N-representability conditions along a potential curve: starting from 8 electrons in 7 orbitals of the molecule C=CCS

We compare three geometries.
A. The molecule C₃H₆S (SMILES C=CCS, with its heavy atoms numbered from the left). Bond lengths in Å: C1–C2 1.32; C3–S 1.84.
B. The molecule C₃H₆S, with its C1–C2 bond stretched from 1.32 to 2.10 Å. Bond lengths in Å: C3–S 1.84.
C. The molecule C₃H₆S, with its C1–C2 bond stretched from 1.32 to 3.00 Å. Bond lengths in Å: C3–S 1.84.

We keep 8 electrons in 7 atom-centred combinations of RHF/6-31G orbitals, and freeze the other 32. They are 1 = sp(C1→C2), 2 = sp(C2→C1), 3 = sp(C3→S), 4 = sp(S→C3), 5 = p(S), 6 = p(C1), 7 = p(C2).

H = Σ h_pq E_pq + ½ Σ (pq|rs)(E_pq E_rs − δ_qr E_ps), where E_pq = a_p†a_q + b_p†b_q, and a and b annihilate up and down electrons. Our bounds are for this finite model, defined by these rounded integrals, with h_pq = h_qp, (pq|rs) = (qp|rs) = (rs|pq) and all others zero. Repulsion integrals under 4 were replaced by their mean field. All energies are in millihartree. H leaves out the nuclear repulsion and the frozen electrons' energy, which change with the geometry, so only the gaps can be compared between geometries. Each integral is given at A/B/C.
h11 = −2627/−2171/−1823, h22 = −2801/−2441/−2171, h33 = −2511/−2417/−2362, h44 = −2469/−2411/−2372, h55 = −2247/−2205/−2171, h66 = −2297/−1909/−1651, h77 = −2574/−2262/−2096, h12 = −665/−170/−28, h13 = −7/−4/−3, h14 = −13/−10/−7, h15 = 8/7/6, h16 = 17/12/0, h17 = 2/4/5, h23 = 38/45/52, h24 = −3/8/23, h25 = −7/−9/−18, h26 = 2/4/5, h27 = 24/18/10, h34 = −352/−350/−349, h35 = 14/6/4, h36 = −13/−13/−13, h37 = 89/89/89, h45 = 37/32/24, h46 = −4/−5/−6, h47 = 4/17/19, h56 = 0/−1/−2, h57 = −19/−23/−23, h67 = −121/−16/19
(11|11) = 836/676/586, (11|22) = 554/367/249, (11|33) = 220/178/146, (11|44) = 161/138/117, (11|55) = 151/131/112, (11|66) = 617/532/496, (11|77) = 409/287/206, (22|22) = 851/700/610, (22|33) = 287/279/279, (22|44) = 195/190/190, (22|55) = 178/175/174, (22|66) = 406/287/205, (22|77) = 634/553/515, (33|33) = 743/744/744, (33|44) = 392/390/389, (33|55) = 294/294/294, (33|66) = 196/160/130, (33|77) = 301/296/296, (44|44) = 572/569/566, (44|55) = 451/451/450, (44|66) = 149/128/108, (44|77) = 207/204/205, (55|55) = 468/469/469, (55|66) = 142/123/105, (55|77) = 189/187/188, (66|66) = 605/552/549, (66|77) = 332/241/176, (77|77) = 626/581/573
(12|12) = 15/9/6, (16|16) = 74/47/38, (27|27) = 78/57/42, (34|34) = 13/13/13, (45|45) = 40/39/39, (67|67) = 6/4/0
(11|12) = 25/−7/−12, (11|35) = −4/0/0, (11|45) = −8/−6/−4, (11|67) = −9/−11/−10, (22|12) = 23/−6/−15, (22|23) = 4/0/0, (22|24) = 4/0/0, (22|35) = −6/−5/−5, (22|37) = 7/5/4, (22|45) = −10/−9/−8, (22|47) = 0/−4/−4, (22|57) = −5/0/0, (22|67) = −10/−13/−11, (33|12) = 0/−5/−7, (33|24) = 0/−4/−5, (33|34) = 15/16/16, (33|36) = 0/4/4, (33|37) = 11/12/13, (33|47) = 0/−4/−5, (33|67) = −4/−5/−4, (44|16) = −5/−4/0, (44|24) = 0/−5/−6, (44|25) = 0/0/4, (44|27) = −8/−7/−4, (44|34) = 25/25/24, (55|16) = −6/−4/0, (55|24) = 0/0/−4, (55|27) = −9/−8/−5, (55|34) = 7/7/7, (66|12) = 0/−10/−13, (66|45) = −7/−5/0, (66|46) = 0/0/−4, (66|67) = −12/−13/−12, (77|12) = 0/−10/−16, (77|35) = −6/−5/−5, (77|45) = −11/−10/−10, (77|47) = 0/−5/−6, (77|67) = −14/−16/−13
(12|67) = 6/4/0, (16|17) = 6/0/0, (16|26) = 5/0/0, (16|27) = 24/10/4, (17|27) = 5/0/0, (26|27) = 6/0/0

We want one set of conditions that bounds the energy E of the lowest singlet well at all three geometries. Which are needed where? The variational 2-RDM (two-electron reduced density matrix) lower bound, or bootstrap, is a semidefinite program. Its unknowns are the one- and two-body moments (expectation values), and it minimizes ⟨H⟩ under conditions that the true state meets. The moments that it finds, the minimizer, need not be those of any state. They can be taken real, and averaged over spin rotations. We start with the sum rules ⟨N⟩ = 8, ⟨E_pq N⟩ = 8⟨E_pq⟩ and ⟨S²⟩ = 0, and with ⟨O†O⟩ ≥ 0 for every O that removes two electrons (the P condition), adds two (Q) or moves one (G). At each step we try further conditions, going on to larger ones, up to a limit, if none gains much. We shortlist them by their results, and from that list keep the cheapest that lowers the largest gap at least nine tenths as much as the best.

For orbital 1, say, α1 = a1†a1, β1 = b1†b1, α1′ = 1 − α1, n1 = E11, q1 = n1 − 1, S1 is its spin, and s1 projects on single occupation. Numbers are computed in floating point unless they are called proved. Proved bounds are rounded outwards. Unproved energies and gains can be off by 1 in their last digit, as we round them so that they add up. Working uses the printed numbers, an expectation value given without working uses the unrounded moments, and a 0 may be a small number rounded.

The upper bounds come from trial states. Their main configurations are given as the number of electrons in each orbital, with their weights rounded down.
At A, the lowest singlet eigenvector is at −13440.367, with 1111211 21.9%, 0211211 8.7%, 2011211 8.6%, 1102211 8.1%, 1120211 6.5%, 1111220 5.0%.
At B, the lowest singlet eigenvector is at −11534.371, with 1111211 34.2%, 1102211 12.4%, 1120211 10.2%, 0211211 7.5%, 2011211 7.2%, 0202211 2.9%.
At C, the lowest singlet eigenvector is at −10685.677, with 1111211 50.1%, 1102211 18.4%, 1120211 14.7%, 0211211 2.8%, 2011211 2.8%, 1121210 1.1%.

Step 1. P, Q and G leave gaps of 2.124, 7.558 and 5.756.

We look at A. We show a few of the moments, rounded, in units of 10⁻⁴. We mostly pick ones that differ a lot from the trial state's, or that a test below depends on.
moment | meaning | trial state | minimizer
S1·S2 | spin correlation of sp(C1→C2) and sp(C2→C1) | −4096 | −4125
S1·S7 | spin correlation of sp(C1→C2) and p(C2) | −224 | −268
S3·S6 | spin correlation of sp(C3→S) and p(C1) | 74 | 189
S3·S7 | spin correlation of sp(C3→S) and p(C2) | −170 | −312
S4·S7 | spin correlation of sp(S→C3) and p(C2) | 95 | 217
E73 | an electron from sp(C3→S) to p(C2) | −1656 | −1722
E75 | an electron from p(S) to p(C2) | 525 | 555
Against the trial state, the minimizer changes the terms of H that move no electrons by −4.60. Among the others, it saves most on moving an electron from sp(C3→S) to p(C2) (−1.40).

To find the numbered tests, we scan thousands of simple inequalities at the minimizer, and pick a few that it breaks, favouring short ones with a large estimated gain.

Erdahl's T2 condition is ⟨O†O + OO†⟩ ≥ 0 for any sum O of products of a creator followed by two annihilators. The three-body terms cancel.
(1) This tests the amplitude for moving an electron from sp(C2→C1) to sp(S→C3) with the T2 operators u = b7†a1a2, v = b7†a6a7 and w = b7†a1a4, writing (u,v) for ⟨u†v + vu†⟩.
(u,u) = ⟨α1α2β7′ + α1′α2′β7⟩ = ⟨¼ + ¼ q1q2 − ¼ q1q7 − ¼ q2q7 + ⅓ S1·S2 + ⅓ S1·S7 + ⅓ S2·S7⟩ = 4
(v,v) = ⟨α6α7β7′ + α6′α7′β7⟩ = ⟨½ s7 + ⅔ S6·S7⟩ = 87
(w,w) = ⟨α1α4β7′ + α1′α4′β7⟩ = ⟨¼ + ¼ q1q4 − ¼ q1q7 − ¼ q4q7 + ⅓ S1·S4 + ⅓ S1·S7 + ⅓ S4·S7⟩ = 2298
(u,v) = ⟨a6†a7†a2a1⟩ = ⟨⅙ E61E72 − ⅙ E71E62⟩ = −8
(u,w) = ⟨a4†a2α1 − a4†a2β7⟩ = ⟨−⅙ E42 + ⅙ E42q1 − ⅓ E42q7 − ⅙ E12E41 − ⅙ E72E47⟩ = −113
(v,w) = ⟨a6†a7†a4a1⟩ = ⟨⅙ E61E74 − ⅙ E71E64⟩ = 5
For O = 20u + 2v + w, (O,O) = 400(4) + 4(87) + 2298 + 80(−8) + 40(−113) + 4(5) = −894, which is impossible. The trial state gives 1407. Mixing in 894/2301 ≈ 39% of the trial state would repair it, so alone it can close at most that much of the gap.

We look at B.
moment | meaning | trial state | minimizer
S1·S6 | spin correlation of sp(C1→C2) and p(C1) | 874 | 752
S3·S7 | spin correlation of sp(C3→S) and p(C2) | −295 | −475
S4·S6 | spin correlation of sp(S→C3) and p(C1) | −406 | −581
E73 | an electron from sp(C3→S) to p(C2) | −1973 | −2081
E61² | a pair from sp(C1→C2) to p(C1) | −161 | −315
Against the trial state, the minimizer changes the terms of H that move no electrons by −5.56. Among the others, it saves most on moving an electron from sp(C3→S) to p(C2) (−2.26), then an electron from p(C1) to p(C2) (−1.67), then a pair from sp(C2→C1) to p(C2) (−1.08).

(2) This tests the amplitude for moving a pair from sp(C1→C2) to sp(C2→C1) with the T2 operators u = b6†a1a2, v = b1†a2a6 and w = b2†a1a6.
(u,u) = ⟨α1α2β6′ + α1′α2′β6⟩ = ⟨¼ + ¼ q1q2 − ¼ q1q6 − ¼ q2q6 + ⅓ S1·S2 + ⅓ S1·S6 + ⅓ S2·S6⟩ = 17
(v,v) = ⟨β1′α2α6 + β1α2′α6′⟩ = ⟨¼ − ¼ q1q2 − ¼ q1q6 + ¼ q2q6 + ⅓ S1·S2 + ⅓ S1·S6 + ⅓ S2·S6⟩ = 1982
(w,w) = ⟨α1β2′α6 + α1′β2α6′⟩ = ⟨¼ − ¼ q1q2 + ¼ q1q6 − ¼ q2q6 + ⅓ S1·S2 + ⅓ S1·S6 + ⅓ S2·S6⟩ = 1272
(u,v) = ⟨a6†b6†b1a1⟩ = ⟨½ E61²⟩ = −158
(u,w) = ⟨−a6†b6†b2a2⟩ = ⟨−½ E62²⟩ = −21
(v,w) = ⟨−a2†b2†b1a1⟩ = ⟨−½ E21²⟩ = −1377
For O = 3u + v + w, (O,O) = 9(17) + 1982 + 1272 + 6(−158) + 6(−21) + 2(−1377) = −421, which is impossible. The trial state gives 286. So alone it can close at most 421/707 ≈ 60% of the gap.

We look at C.
moment | meaning | trial state | minimizer
s1 | sp(C1→C2) singly occupied | 8896 | 8893
S1·S2 | spin correlation of sp(C1→C2) and sp(C2→C1) | −5255 | −5994
S1·S7 | spin correlation of sp(C1→C2) and p(C2) | −3280 | −2546
S2·S6 | spin correlation of sp(C2→C1) and p(C1) | −3381 | −2604
E21 | an electron from sp(C1→C2) to sp(C2→C1) | 5577 | 5846
Against the trial state, the minimizer changes the terms of H that move no electrons by −0.28. Among the others, it saves most on moving an electron from sp(C1→C2) to sp(C2→C1) (−4.53), then an electron from sp(C3→S) to p(C2) (−2.05).

(3) W = 3 S1·S2 − 5 S1·S6 vanishes unless sp(C1→C2) has an unpaired electron. If only orbital 2 has one too, W ≥ −9/4, and if only 6 has, W ≥ −5/4. If both have, W is −½ in the quartet and −3 or 4 in the doublets. So W ≥ −3 s1.
⟨3 s1 + 3 S1·S2 − 5 S1·S6⟩ = 3(8893) + 3(−5994) − 5(2020) = −1403, which is impossible. The trial state gives 581. So alone it can close at most 1403/1984 ≈ 71% of the gap.

T1 is like T2, but for products of three annihilators. Braces limit O to some orbitals. Three sets in braces give the orbitals for each of O's three factors. Doublet or quartet limits O to that spin. We can ask that a few orbitals have a positive reduced density matrix, with only the electron numbers and spins that the other orbitals can complete. Its higher moments are new unknowns, shared with any other condition on those orbitals.
A condition's cost is its number of Lagrange multipliers: one for an equation or inequality, and r(r + 1)/2 for each spin block with r rows, which makes 3724 for P, Q and G. Its gain is the rise in the bound when we add it and solve again.
To search for good orbitals for a type of condition, we estimate the gains of many choices at one geometry, solve with up to three of the most promising, and list the best at that geometry. Other candidates may just take the orbitals of a numbered test. In all we solve with 17 conditions, and list 10.
condition | cost | gain at A | gain at B | gain at C | largest gap
(1) alone | 1 | 0.035 | 0.078 | 0.002 | 7.480
(2) alone | 1 | 0.000 | 0.303 | 0.000 | 7.255
(3) alone | 1 | 0.000 | 0.000 | 0.357 | 7.558
T1 on {1,2,7} | 37 | 0.000 | 0.029 | 0.284 | 7.529
density matrix of {1,2,7} | 105 | 0.050 | 0.931 | 0.796 | 6.627
(3) for every choice of orbitals | 210 | 0.000 | 0.000 | 0.357 | 7.558
T1 on {1,2,6,7} | 220 | 0.324 | 1.895 | 1.743 | 5.663
T2 on {1,2,6}†{1,6}{2,6} | 276 | 0.003 | 0.448 | 0.553 | 7.110
density matrices of {1,2,6}, {1,2,7} and {3,4,6} | 315 | 0.126 | 1.395 | 1.168 | 6.163
doublet T2 on {1,2}†{2,6,7}{1,2,6,7} | 465 | 0.086 | 0.821 | 1.123 | 6.737
We keep T1 on {1,2,6,7}, and the gaps become 1.800, 5.663 and 4.013.

Step 2. The largest gap is at B.
moment | meaning | trial state | minimizer
q1q7 | excess electrons in sp(C1→C2) times excess electrons in p(C2) | 530 | 697
S2·S7 | spin correlation of sp(C2→C1) and p(C2) | 841 | 771
S3·S7 | spin correlation of sp(C3→S) and p(C2) | −295 | −458
S4·S6 | spin correlation of sp(S→C3) and p(C1) | −406 | −553
E73 | an electron from sp(C3→S) to p(C2) | −1973 | −2116

(4) This tests the amplitude for moving an electron from sp(C2→C1) to sp(S→C3) with the T2 operators u = b7†a1a2, v = b7†a1a4 and w = b1†a1a6.
(u,u) = ⟨α1α2β7′ + α1′α2′β7⟩ = ⟨¼ + ¼ q1q2 − ¼ q1q7 − ¼ q2q7 + ⅓ S1·S2 + ⅓ S1·S7 + ⅓ S2·S7⟩ = 14
(v,v) = ⟨α1α4β7′ + α1′α4′β7⟩ = ⟨¼ + ¼ q1q4 − ¼ q1q7 − ¼ q4q7 + ⅓ S1·S4 + ⅓ S1·S7 + ⅓ S4·S7⟩ = 2068
(w,w) = ⟨α1β1′α6 + α1′β1α6′⟩ = ⟨½ s1 + ⅔ S1·S6⟩ = 3869
(u,v) = ⟨a4†a2α1 − a4†a2β7⟩ = ⟨−⅙ E42 + ⅙ E42q1 − ⅓ E42q7 − ⅙ E12E41 − ⅙ E72E47⟩ = −201
(u,w) = ⟨−a6†b7†b1a2⟩ = ⟨−⅙ E61E72 − ⅓ E71E62⟩ = −256
(v,w) = ⟨−a6†b7†b1a4⟩ = ⟨−⅙ E61E74 − ⅓ E71E64⟩ = 0
For O = 20u + 2v + w, (O,O) = 400(14) + 4(2068) + 3869 + 80(−201) + 40(−256) + 4(0) = −8579, which is impossible. The trial state gives 3647. So alone it can close at most 8579/12226 ≈ 70% of the gap.

T2′ extends T2 by letting each of its two squares add its own single annihilators, on any of the same orbitals, to O.
We solve with 19 conditions, and list 10.
condition | cost | gain at A | gain at B | gain at C | largest gap
(4) alone | 1 | 0.000 | 0.186 | 0.002 | 5.477
(4) with any coefficients | 6 | 0.123 | 0.200 | 0.004 | 5.463
T1 on {1,2,4,7} | 220 | 0.065 | 0.230 | 0.082 | 5.433
density matrices of {1,2,7}, {3,4,6} and {3,4,7} | 315 | 0.107 | 0.259 | 0.247 | 5.404
density matrices of {1,2,6}, {1,2,7} and {3,4,6} | 315 | 0.094 | 0.556 | 0.333 | 5.107
T2′ on {1,2,7}†{1,2}{2,7} | 423 | 0.006 | 0.076 | 0.000 | 5.587
quartet T2 on {1,2,3,6,7}†{1,6,7}{2,6,7} | 465 | 0.376 | 0.947 | 0.188 | 4.716
T2 on {2,6,7}†{1,6}{1,2,4,6} | 786 | 0.164 | 0.337 | 0.093 | 5.326
T1 on {1,2,3,6,7} | 875 | 0.571 | 1.586 | 0.778 | 4.077
density matrix of {1,2,6,7} | 902 | 0.508 | 3.162 | 1.674 | 2.501
We keep the density matrix of {1,2,6,7}, and the gaps become 1.292, 2.501 and 2.339.

Step 3. The largest gap is at B.
moment | meaning | trial state | minimizer
q1q7 | excess electrons in sp(C1→C2) times excess electrons in p(C2) | 530 | 552
S1·S2 | spin correlation of sp(C1→C2) and sp(C2→C1) | −4784 | −4798
S3·S7 | spin correlation of sp(C3→S) and p(C2) | −295 | −471
S4·S7 | spin correlation of sp(S→C3) and p(C2) | 232 | 362
E73 | an electron from sp(C3→S) to p(C2) | −1973 | −2076

(5) This tests the amplitude for moving an electron from sp(C1→C2) to sp(C3→S) with the T2 operators u = b7†a1a2, v = b2†a2a6 and w = b7†a2a3.
(u,u) = ⟨α1α2β7′ + α1′α2′β7⟩ = ⟨¼ + ¼ q1q2 − ¼ q1q7 − ¼ q2q7 + ⅓ S1·S2 + ⅓ S1·S7 + ⅓ S2·S7⟩ = 25
(v,v) = ⟨α2β2′α6 + α2′β2α6′⟩ = ⟨½ s2 + ⅔ S2·S6⟩ = 2639
(w,w) = ⟨α2α3β7′ + α2′α3′β7⟩ = ⟨¼ + ¼ q2q3 − ¼ q2q7 − ¼ q3q7 + ⅓ S2·S3 + ⅓ S2·S7 + ⅓ S3·S7⟩ = 2764
(u,v) = ⟨a6†b7†b2a1⟩ = ⟨⅓ E61E72 + ⅙ E71E62⟩ = 161
(u,w) = ⟨−a3†a1α2 + a3†a1β7⟩ = ⟨⅙ E31 − ⅙ E31q2 + ⅓ E31q7 + ⅙ E21E32 + ⅙ E71E37⟩ = −242
(v,w) = ⟨−a6†b7†b2a3⟩ = ⟨−⅙ E62E73 − ⅓ E72E63⟩ = 10
For O = 14u − v + w, (O,O) = 196(25) + 2639 + 2764 − 28(161) + 28(−242) − 2(10) = −1001, which is impossible. The trial state gives 1985. So alone it can close at most 1001/2986 ≈ 34% of the gap.

We solve with 23 conditions, and list 11.
condition | cost | gain at A | gain at B | gain at C | largest gap
(5) alone | 1 | 0.000 | 0.015 | 0.000 | 2.486
density matrix of {1,2,3} | 105 | 0.051 | 0.150 | 0.103 | 2.351
quartet T2 on {2,3,4,7}†{3,6,7}{4,6,7} | 300 | 0.088 | 0.068 | 0.022 | 2.433
doublet T2 on {3,6,7}†{1,2}{1,2,4} | 300 | 0.010 | 0.027 | 0.029 | 2.474
density matrices of {1,5,7}, {2,5,7}, {3,4,6} and {3,4,7} | 420 | 0.077 | 0.048 | 0.037 | 2.453
T1 on {2,3,4,5,7} | 875 | 0.208 | 0.430 | 0.367 | 2.071
density matrix of {2,3,4,7} | 902 | 0.391 | 0.874 | 0.652 | 1.687
density matrices of {1,3,4,7} and {2,3,4,7} | 1804 | 0.420 | 0.956 | 0.725 | 1.614
quartet T2 on {1,2,4,6,7}†{1,2,4,7}{2,3,4,6,7} | 2485 | 0.462 | 0.730 | 0.472 | 1.867
T2′ on {2,3,4,5,6,7}†{1,2,6}{1,2,6} | 2517 | 0.076 | 0.072 | 0.077 | 2.429
T1 on {1,2,3,4,6,7} | 2695 | 0.509 | 0.842 | 0.747 | 1.659
We keep the density matrix of {2,3,4,7}, and the gaps become 0.901, 1.627 and 1.687.

Step 4. The largest gap is at C.
moment | meaning | trial state | minimizer
S1·S3 | spin correlation of sp(C1→C2) and sp(C3→S) | 122 | 169
S3·S7 | spin correlation of sp(C3→S) and p(C2) | −345 | −397
S4·S7 | spin correlation of sp(S→C3) and p(C2) | 327 | 363
E21 | an electron from sp(C1→C2) to sp(C2→C1) | 5577 | 5623
E73 | an electron from sp(C3→S) to p(C2) | −1997 | −2046

We solve with 15 conditions, and list 9.
condition | cost | gain at A | gain at B | gain at C | largest gap
density matrices of {1,2,3}, {1,2,4} and {1,2,5} | 315 | 0.051 | 0.126 | 0.053 | 1.634
density matrices of {1,2,3}, {1,2,4}, {2,5,7} and {5,6,7} | 420 | 0.051 | 0.126 | 0.053 | 1.634
T1 on {1,2,4,6,7} | 875 | 0.096 | 0.133 | 0.178 | 1.509
quartet T2 on {1,2,4,6}†{1,3,4,6,7}{2,3,4,6,7} | 1830 | 0.103 | 0.206 | 0.180 | 1.507
T2′ on {2,3,4,5,6,7}†{1,2,6}{1,2,6} | 2517 | 0.079 | 0.049 | 0.073 | 1.614
T1 on {1,2,3,4,6,7} | 2695 | 0.232 | 0.290 | 0.402 | 1.337
quartet T2 on {1,2,3,4,6,7} | 4095 | 0.289 | 0.408 | 0.376 | 1.311
T2′ on {1,2,4,5,6,7}†{1,2,7}{1,2,6,7} | 5919 | 0.196 | 0.302 | 0.263 | 1.424
all of T1 | 6958 | 0.463 | 0.629 | 0.864 | 0.998
We keep all of T1, and the gaps become 0.438, 0.998 and 0.823.

Step 5. The largest gap is at B.
moment | meaning | trial state | minimizer
q1q3 | excess electrons in sp(C1→C2) times excess electrons in sp(C3→S) | 56 | 104
q1q4 | excess electrons in sp(C1→C2) times excess electrons in sp(S→C3) | −92 | −148
q2q4 | excess electrons in sp(C2→C1) times excess electrons in sp(S→C3) | 66 | 124
E73 | an electron from sp(C3→S) to p(C2) | −1973 | −2008
E45² | a pair from p(S) to sp(S→C3) | −159 | −207

We solve with 7 conditions, and list 5.
condition | cost | gain at A | gain at B | gain at C | largest gap
density matrices of {1,2,3}, {1,2,4}, {1,2,5} and {1,3,4} | 420 | 0.001 | 0.014 | 0.006 | 0.984
density matrix of {1,2,4,7} | 902 | 0.018 | 0.164 | 0.142 | 0.834
quartet T2 on {1,2,3,4,5,6,7}†{1,3,4,6,7}{2,3,4,6,7} | 5565 | 0.052 | 0.083 | 0.039 | 0.915
doublet T2 on {3,4,5,6,7}†{3,4,5,6}{3,4,6,7} | 6670 | 0.001 | 0.000 | 0.000 | 0.998
doublet T2 on {1,2,4,6,7}†{1,2,6,7}{1,2,4,6,7} | 7260 | 0.012 | 0.011 | 0.000 | 0.987
We keep the density matrix of {1,2,4,7}, and the gaps become 0.420, 0.834 and 0.681.

The non-parallelity error, the largest gap less the smallest, has gone from 5.434 to 0.414. For comparison, P, Q and G would leave 0.578, 2.418 and 1.574 with all of T1 at a cost of 6958, or 0.029, 0.778 and 0.395 with all of T2′ at a cost of 74781.

For the conditions that we kept, the Lagrange multipliers write H as a constant plus terms with nonnegative expectation values (a sum-of-squares certificate, too long to print). Rounding them and the trial states, checking in exact arithmetic and rounding the result outwards proves −13440.788 ≤ E(A) ≤ −13440.366, −11535.206 ≤ E(B) ≤ −11534.371 and −10686.360 ≤ E(C) ≤ −10685.677.
Evaluating the certificate in the trial state shows where the remaining gap at B is, rounded so as to add up: 0.003 in P, 0.030 in Q, 0.291 in G, 0.166 in the density matrix of {1,2,6,7}, 0.057 in the density matrix of {2,3,4,7}, 0.240 in all of T1 and 0.047 in the density matrix of {1,2,4,7}. The other condition has under 0.001.